A lower bound worked in full for isocyanoborane (H₂BNC), (4e, 4o)

The model geometry is planar C2v, with these bond lengths in Å: B–N 1.43; C–N 1.18; each B–H 1.20. Angles: B–N–C 180°, H1–B–N 118°. H is the Coulomb Hamiltonian of 4 electrons in the 4 natural orbitals of a ¹A₁ CASSCF/cc-pVDZ solution, with 8 inner orbitals (6 a₁, 2 b₂) kept full.

Orbitals (C2v labels; main atomic weights):
1 (a₁): σ(B–N); N 2p 42%, B 2p 27%
2 (b₁): π(B–N, C–N); N 2p 68%, C 2p 26%
3 (b₁): π*(C–N); C 2p 52%, N 2p 29%, non-valence 14%
4 (a₁): σ*(B–N); B 2p 37%, B 2s 24%, N 2p 19%

With E_pq = Σ_σ a†_pσ a_qσ, and leaving out the constant energy of the nuclei and inner orbitals, H = Σ h_pq E_pq + ½ Σ (pq|rs)(E_pq E_rs − δ_qr E_ps). The integrals below, rounded to whole millihartrees (mEh), define this finite model, whose lower bounds say nothing about the continuum. Those not related to them by permutation symmetry are zero.
h₁₁ = −2570, h₂₂ = −2040, h₃₃ = −1438, h₄₄ = −1263, h₁₄ = 379, h₂₃ = −434
(11|11) = 746, (22|22) = 539, (33|33) = 577, (44|44) = 693, (11|22) = 508, (11|33) = 511, (11|44) = 695, (22|33) = 539, (22|44) = 480, (33|44) = 492
(12|12) = 43, (13|13) = 37, (14|14) = 166, (23|23) = 146, (24|24) = 18, (34|34) = 31
(11|14) = −155, (11|23) = 175, (12|13) = 34, (12|24) = −11, (12|34) = −32, (13|24) = −19, (13|34) = −31, (14|22) = −117, (14|23) = −92, (14|33) = −146, (14|44) = −145, (22|23) = 119, (23|33) = 120, (23|44) = 171, (24|34) = 16

Enclose its lowest singlet energy E by a trial state and a certificate short enough to check.

Energy bounds are rounded outwards (lower ones down, upper ones up), and floors on eigenvalues and the certificate's constant are rounded down. Gaps come from the printed energies.

The determinant Φ with occupations |2200⟩ has E₀ = 2h₁₁ + 2h₂₂ + (11|11) + (22|22) + 4(11|22) − 2(12|12) = −5989. These orthogonal functions have its spin:
E₃₂²Φ/2, with coupling to Φ (23|23) = 146, lies −2h₂₂ + 2h₃₃ − (22|22) + (33|33) − 4(11|22) + 4(11|33) + 2(12|12) − 2(13|13) = 1266 above it
E₄₁²Φ/2, with coupling to Φ (14|14) = 166, lies −2h₁₁ + 2h₄₄ − (11|11) + (44|44) − 4(11|22) + 4(22|44) + 2(12|12) − 2(24|24) = 2499 above it
E₃₂E₄₁Φ, with squared norm 4 and coupling to Φ −2(13|24) + 4(14|23) = −330
On Φ and these, H − E₀ has the lower triangle [0; 146, 1266; 166, 0, 2499; −330, −304, −304, 8602]. The coefficients 1, −0.1, −0.06, 0.03 give E ≤ −5989 − 36.6034/1.0172 ≤ −6024.98. Full CI, which is numerically exact, gives E ≤ −6027.113, so the correlation energy E₀ − E is 38.113 mEh.

On 4 electrons, H is a sum over pairs of K = (h + h′)/3 + v, where h and h′ act on the pair's two electrons and v is their repulsion. A singlet has on average 3 singlet and 3 triplet pairs. Each costs at least K's lowest eigenvalue for its spin (the D condition). The normalized pair 11 has 2×(−2570)/3 + 746 = −967.3, and 12 has (−2570 − 2040)/3 + 508 ± 43. Here are K's blocks, as rounded lower triangles, each with a floor on its eigenvalues that was proved by exact elimination.
Singlet 11, 14, 22, 23, 33, 44: [−967.3; −40.5, −416.7; 43.0, −15.6, −821.0; 48.1, −51.0, −36.3, −474.3; 37.0, −43.8, 146.0, −34.9, −381.7; 166.0, −26.4, 18.0, 22.6, 31.0, −149.0] ≥ −1013.6
Singlet 12, 13, 24, 34: [−985.7; 64.3, −788.0; −1.7, −124.0, −603.0; −111.0, −50.7, 42.3, −377.3] ≥ −1021.7
Triplet 12, 13, 24, 34: [−1071.7; −3.7, −862.0; −20.3, 60.0, −639.0; 73.0, −11.3, 10.3, −439.3] ≥ −1081.1
Triplet 14, 23: [−748.7; −13.0, −766.3] ≥ −773.3
So E ≥ −3×1021.7 − 3×1081.1 = −6308.4, a gap of 738% of the correlation energy.

Holes give the Q condition. The full shell has the Fock elements F₁₁ = −2570 + 746 + 2×508 − 43 + 2×511 − 37 + 2×695 − 166 = 1358, F₂₂ = −2040 + 539 + 2×508 − 43 + 2×539 − 146 + 2×480 − 18 = 1346, F₃₃ = −1438 + 577 + 2×511 − 37 + 2×539 − 146 + 2×492 − 31 = 2009, F₄₄ = −1263 + 693 + 2×695 − 166 + 2×480 − 18 + 2×492 − 31 = 2549, F₁₄ = −405 and F₂₃ = 447, and the energy tr(h + F) = −49. Its 4 holes have −F for h and the same repulsion, and form 3 singlet and 3 triplet pairs.
Singlet 11, 14, 22, 23, 33, 44: [−159.3; −28.3, −441.3; 43.0, −15.6, −358.3; 48.1, −51.0, −42.4, −433.3; 37.0, −43.8, 146.0, −41.0, −762.3; 166.0, −14.1, 18.0, 22.6, 31.0, −1006.3] ≥ −1040.3
Singlet 12, 13, 24, 34: [−350.3; 60.0, −574.3; 7.0, −124.0, −800.3; −111.0, −42.0, 38.0, −996.3] ≥ −1021.9
Triplet 12, 13, 24, 34: [−436.3; −8.0, −648.3; −29.0, 60.0, −836.3; 73.0, −20.0, 6.0, −1058.3] ≥ −1068.3
Triplet 14, 23: [−773.3; −13.0, −725.3] ≥ −776.7
So E ≥ −49 − 3×1040.3 − 3×1068.3 = −6374.8, a gap of 912%.

Subtracting squares first does better. Let γ_pq = ⟨E_pq⟩ and Γ_pq,rs = Σ_στ ⟨a†_pσ a†_qτ a_sτ a_rσ⟩ = Γ_qp,sr = Γ_rs,pq in a real state, so that ⟨H⟩ = Σ h_pq γ_pq + ½ Σ (pr|qs) Γ_pq,rs. ‖B‖² is ⟨B†B⟩ summed over any spin components, P†_pq = a†_p↑a†_q↓ + a†_q↑a†_p↓ (one term if p = q), and σ_pq = a†_p σ a_q with Pauli's matrices.
s₁ = ‖E₁₄ − 0.31E₂₃ − 0.11E₃₂ + 0.09E₄₁‖² = 0.0081γ₁₁ + 0.0121γ₂₂ + 0.0961γ₃₃ + γ₄₄ + 1.0081Γ₁₄,₄₁ + 0.1082Γ₂₃,₃₂ + 0.18Γ₁₁,₄₄ − 0.2758Γ₁₂,₄₃ − 0.6398Γ₁₃,₄₂ + 0.0682Γ₂₂,₃₃
s₂ = ‖P†₁₁ − 0.71P†₁₄ + 0.52P†₂₃ + 0.08P†₄₄‖² = 2.5554 − 1.5041γ₁₁ − 0.2704γ₂₂ − 0.2704γ₃₃ − 0.5105γ₄₄ + 1.5336γ₁₄ + 0.5Γ₁₁,₁₁ + 0.5041Γ₁₄,₁₄ + 0.5041Γ₁₄,₄₁ + 0.2704Γ₂₃,₂₃ + 0.2704Γ₂₃,₃₂ + 0.0032Γ₄₄,₄₄ − 1.42Γ₁₁,₁₄ + 1.04Γ₁₁,₂₃ + 0.08Γ₁₁,₄₄ − 0.7384Γ₁₄,₂₃ − 0.7384Γ₁₄,₃₂ − 0.1136Γ₁₄,₄₄ + 0.0832Γ₂₃,₄₄
s₃ = ‖E₁₃ + 0.38E₁₂‖² = 0.1444γ₂₂ + γ₃₃ + 0.76γ₂₃ + 0.1444Γ₁₂,₂₁ + Γ₁₃,₃₁ + 0.76Γ₁₂,₃₁
s₄ = ‖σ₁₄ − 0.31σ₂₃ − 0.07σ₄₁ + 0.05σ₃₂‖² = 0.0147γ₁₁ + 0.0075γ₂₂ + 0.2883γ₃₃ + 3γ₄₄ − 2.0098Γ₁₄,₁₄ − 1.0049Γ₁₄,₄₁ − 0.1972Γ₂₃,₂₃ − 0.0986Γ₂₃,₃₂ + 0.42Γ₁₁,₄₄ − 0.2868Γ₁₂,₃₄ − 0.1434Γ₁₂,₄₃ + 1.254Γ₁₃,₂₄ + 0.627Γ₁₃,₄₂ + 0.093Γ₂₂,₃₃
s₅ = ‖P†₂₂ + 0.95P†₁₁ + 0.14P†₃₃ + 0.06P†₄₄‖² = 1.9257 − 0.9025γ₁₁ − γ₂₂ − 0.0196γ₃₃ − 0.0036γ₄₄ + 0.45125Γ₁₁,₁₁ + 0.5Γ₂₂,₂₂ + 0.0098Γ₃₃,₃₃ + 0.0018Γ₄₄,₄₄ + 0.95Γ₁₁,₂₂ + 0.133Γ₁₁,₃₃ + 0.057Γ₁₁,₄₄ + 0.14Γ₂₂,₃₃ + 0.06Γ₂₂,₄₄ + 0.0084Γ₃₃,₄₄
s₆ = ‖E₁₂ − 0.63E₄₃ + 0.46E₃₄ − 0.29E₂₁‖² = 0.0841γ₁₁ + γ₂₂ + 0.3969γ₃₃ + 0.2116γ₄₄ + 1.0841Γ₁₂,₂₁ + 0.6085Γ₃₄,₄₃ − 0.58Γ₁₁,₂₂ − 1.5268Γ₁₃,₂₄ + 1.2854Γ₁₄,₂₃ − 0.5796Γ₃₃,₄₄
s₇ = ‖P†₂₂ − 0.23P†₂₃ + 0.1P†₃₃ − 0.05P†₁₄‖² = 1.1208 − 0.0025γ₁₁ − 1.0529γ₂₂ − 0.0629γ₃₃ − 0.0025γ₄₄ + 0.506γ₂₃ + 0.0025Γ₁₄,₁₄ + 0.0025Γ₁₄,₄₁ + 0.5Γ₂₂,₂₂ + 0.0529Γ₂₃,₂₃ + 0.0529Γ₂₃,₃₂ + 0.005Γ₃₃,₃₃ − 0.1Γ₁₄,₂₂ + 0.023Γ₁₄,₂₃ + 0.023Γ₁₄,₃₂ − 0.01Γ₁₄,₃₃ − 0.46Γ₂₂,₂₃ + 0.1Γ₂₂,₃₃ − 0.046Γ₂₃,₃₃
s₈ = ‖E₂₄ − 0.71E₁₃ + 0.22E₃₄ − 0.12E₂₁‖² = 0.0144γ₁₁ + 0.5041γ₃₃ + 1.0484γ₄₄ − 0.24γ₁₄ + 0.0144Γ₁₂,₂₁ + 0.5041Γ₁₃,₃₁ + Γ₂₄,₄₂ + 0.0484Γ₃₄,₄₃ + 0.1704Γ₁₁,₂₃ − 0.24Γ₁₂,₂₄ − 0.0528Γ₁₃,₂₄ − 1.42Γ₁₄,₃₂ − 0.3124Γ₁₄,₃₃ + 0.44Γ₂₄,₄₃
s₉ = ‖E₂₃ + 0.32E₁₄ + 0.08E₃₂ − 0.06E₄₁‖² = 0.0036γ₁₁ + 0.0064γ₂₂ + γ₃₃ + 0.1024γ₄₄ + 0.106Γ₁₄,₄₁ + 1.0064Γ₂₃,₃₂ − 0.0384Γ₁₁,₄₄ − 0.0688Γ₁₂,₄₃ + 0.6304Γ₁₃,₄₂ + 0.16Γ₂₂,₃₃

In ⟨H⟩ − 545.5s₁ − 50s₂ − 81.7s₃ − 93.5s₄ − 122s₅ − 130s₆ − 204s₇ − 100s₈ − 118.4s₉, these coefficients change:
constant: −2.5554×50 − 1.9257×122 − 1.1208×204 ≥ −591.35
γ₁₁: −2570 − 0.0081×545.5 + 1.5041×50 − 0.0147×93.5 + 0.9025×122 − 0.0841×130 + 0.0025×204 − 0.0144×100 − 0.0036×118.4 ≈ −2402.77
γ₂₂: −2040 − 0.0121×545.5 + 0.2704×50 − 0.1444×81.7 − 0.0075×93.5 + 122 − 130 + 1.0529×204 − 0.0064×118.4 ≈ −1839.55
γ₃₃: −1438 − 0.0961×545.5 + 0.2704×50 − 81.7 − 0.2883×93.5 + 0.0196×122 − 0.3969×130 + 0.0629×204 − 0.5041×100 − 118.4 ≈ −1790.74
γ₄₄: −1263 − 545.5 + 0.5105×50 − 3×93.5 + 0.0036×122 − 0.2116×130 + 0.0025×204 − 1.0484×100 − 0.1024×118.4 ≈ −2207
γ₁₄: 758 − 1.5336×50 + 0.24×100 = 705.32
γ₂₃: −868 − 0.76×81.7 − 0.506×204 ≈ −1033.32
Γ₁₁,₁₁: 373 − 0.5×50 − 0.45125×122 ≈ 292.95
Γ₁₂,₂₁: 43 − 0.1444×81.7 − 1.0841×130 − 0.0144×100 ≈ −111.17
Γ₁₃,₃₁: 37 − 81.7 − 0.5041×100 = −95.11
Γ₁₄,₁₄: 695 − 0.5041×50 + 2.0098×93.5 − 0.0025×204 ≈ 857.2
Γ₁₄,₄₁: 166 − 1.0081×545.5 − 0.5041×50 + 1.0049×93.5 − 0.0025×204 − 0.106×118.4 ≈ −328.23
Γ₂₂,₂₂: 269.5 − 0.5×122 − 0.5×204 = 106.5
Γ₂₃,₂₃: 539 − 0.2704×50 + 0.1972×93.5 − 0.0529×204 ≈ 533.13
Γ₂₃,₃₂: 146 − 0.1082×545.5 − 0.2704×50 + 0.0986×93.5 − 0.0529×204 − 1.0064×118.4 ≈ −47.27
Γ₂₄,₄₂: 18 − 100 = −82
Γ₃₃,₃₃: 288.5 − 0.0098×122 − 0.005×204 ≈ 286.28
Γ₃₄,₄₃: 31 − 0.6085×130 − 0.0484×100 ≈ −52.95
Γ₄₄,₄₄: 346.5 − 0.0032×50 − 0.0018×122 ≈ 346.12
Γ₁₁,₁₄: −310 + 1.42×50 = −239
Γ₁₁,₂₂: 43 − 0.95×122 + 0.58×130 = 2.5
Γ₁₁,₂₃: 68 − 1.04×50 − 0.1704×100 = −1.04
Γ₁₁,₃₃: 37 − 0.133×122 ≈ 20.77
Γ₁₁,₄₄: 166 − 0.18×545.5 − 0.08×50 − 0.42×93.5 − 0.057×122 + 0.0384×118.4 ≈ 22.13
Γ₁₂,₂₄: −22 + 0.24×100 = 2
Γ₁₂,₃₁: 68 − 0.76×81.7 ≈ 5.91
Γ₁₂,₃₄: −38 + 0.2868×93.5 ≈ −11.18
Γ₁₂,₄₃: −184 + 0.2758×545.5 + 0.1434×93.5 + 0.0688×118.4 ≈ −12
Γ₁₃,₂₄: −64 − 1.254×93.5 + 1.5268×130 + 0.0528×100 ≈ 22.52
Γ₁₃,₄₂: −184 + 0.6398×545.5 − 0.627×93.5 − 0.6304×118.4 ≈ 31.75
Γ₁₄,₂₂: −22 + 0.1×204 = −1.6
Γ₁₄,₂₃: −64 + 0.7384×50 − 1.2854×130 − 0.023×204 ≈ −198.87
Γ₁₄,₃₂: −38 + 0.7384×50 − 0.023×204 + 1.42×100 ≈ 136.23
Γ₁₄,₃₃: −62 + 0.01×204 + 0.3124×100 = −28.72
Γ₁₄,₄₄: −290 + 0.1136×50 = −284.32
Γ₂₂,₂₃: 238 + 0.46×204 = 331.84
Γ₂₂,₃₃: 146 − 0.0682×545.5 − 0.093×93.5 − 0.14×122 − 0.1×204 − 0.16×118.4 ≈ 43.68
Γ₂₂,₄₄: 18 − 0.06×122 = 10.68
Γ₂₃,₃₃: 240 + 0.046×204 ≈ 249.38
Γ₂₃,₄₄: 32 − 0.0832×50 = 27.84
Γ₂₄,₄₃: 32 − 0.44×100 = −12
Γ₃₃,₄₄: 31 − 0.0084×122 + 0.5796×130 ≈ 105.32
Sharing each, unrounded, among its equal moments gives new integrals, and a new K.
Singlet 11, 14, 22, 23, 33, 44: [−1015.95; −2.75, −1007.61; 2.50, −1.13, −1013.36; −0.74, −31.32, −8.91, −724.24; 20.77, −20.31, 43.68, −67.21, −621.26; 22.13, −34.80, 10.68, 19.69, 105.32, −779.09] ≥ −1018.56
Singlet 12, 13, 24, 34: [−1017.28; 5.73, −981.95; 1.55, 27.13, −950.85; −11.59, −59.45, −7.22, −893.53] ≥ −1018.59
Triplet 12, 13, 24, 34: [−794.94; −0.17, −791.73; 0.45, −4.62, −786.85; 0.41, −2.55, 4.78, −787.64] ≥ −794.99
Triplet 14, 23: [−351.16; −167.55, −629.70] ≥ −708.31
So E ≥ −591.35 − 3×1018.59 − 3×794.99 = −6032.09, a gap of 13%, and with the short trial state −6032.09 ≤ E ≤ −6024.98.

What each square buys, with the weights optimized afresh each time:
square | E ≥ with those up to it | E ≥ with all but it
s₁ | −6266 | −6136.1
s₂ | −6242 | −6057.0
s₃ | −6216.2 | −6093.7
s₄ | −6199.8 | −6046.5
s₅ | −6191.5 | −6185.2
s₆ | −6144.1 | −6191.5
s₇ | −6042.2 | −6144.1
s₈ | −6033.8 | −6042.2
s₉ | −6031.3 | −6033.8

A semidefinite program over all squares of aa, a†a† and a†a (DQG) certifies −6028.070 (a gap of 2.5%, in 0.03 s). Adding T1 and T2′, the sums of two squares of cubic operators whose three-electron terms cancel, gives −6027.118 (a gap of 0.013%, in 0.08 s).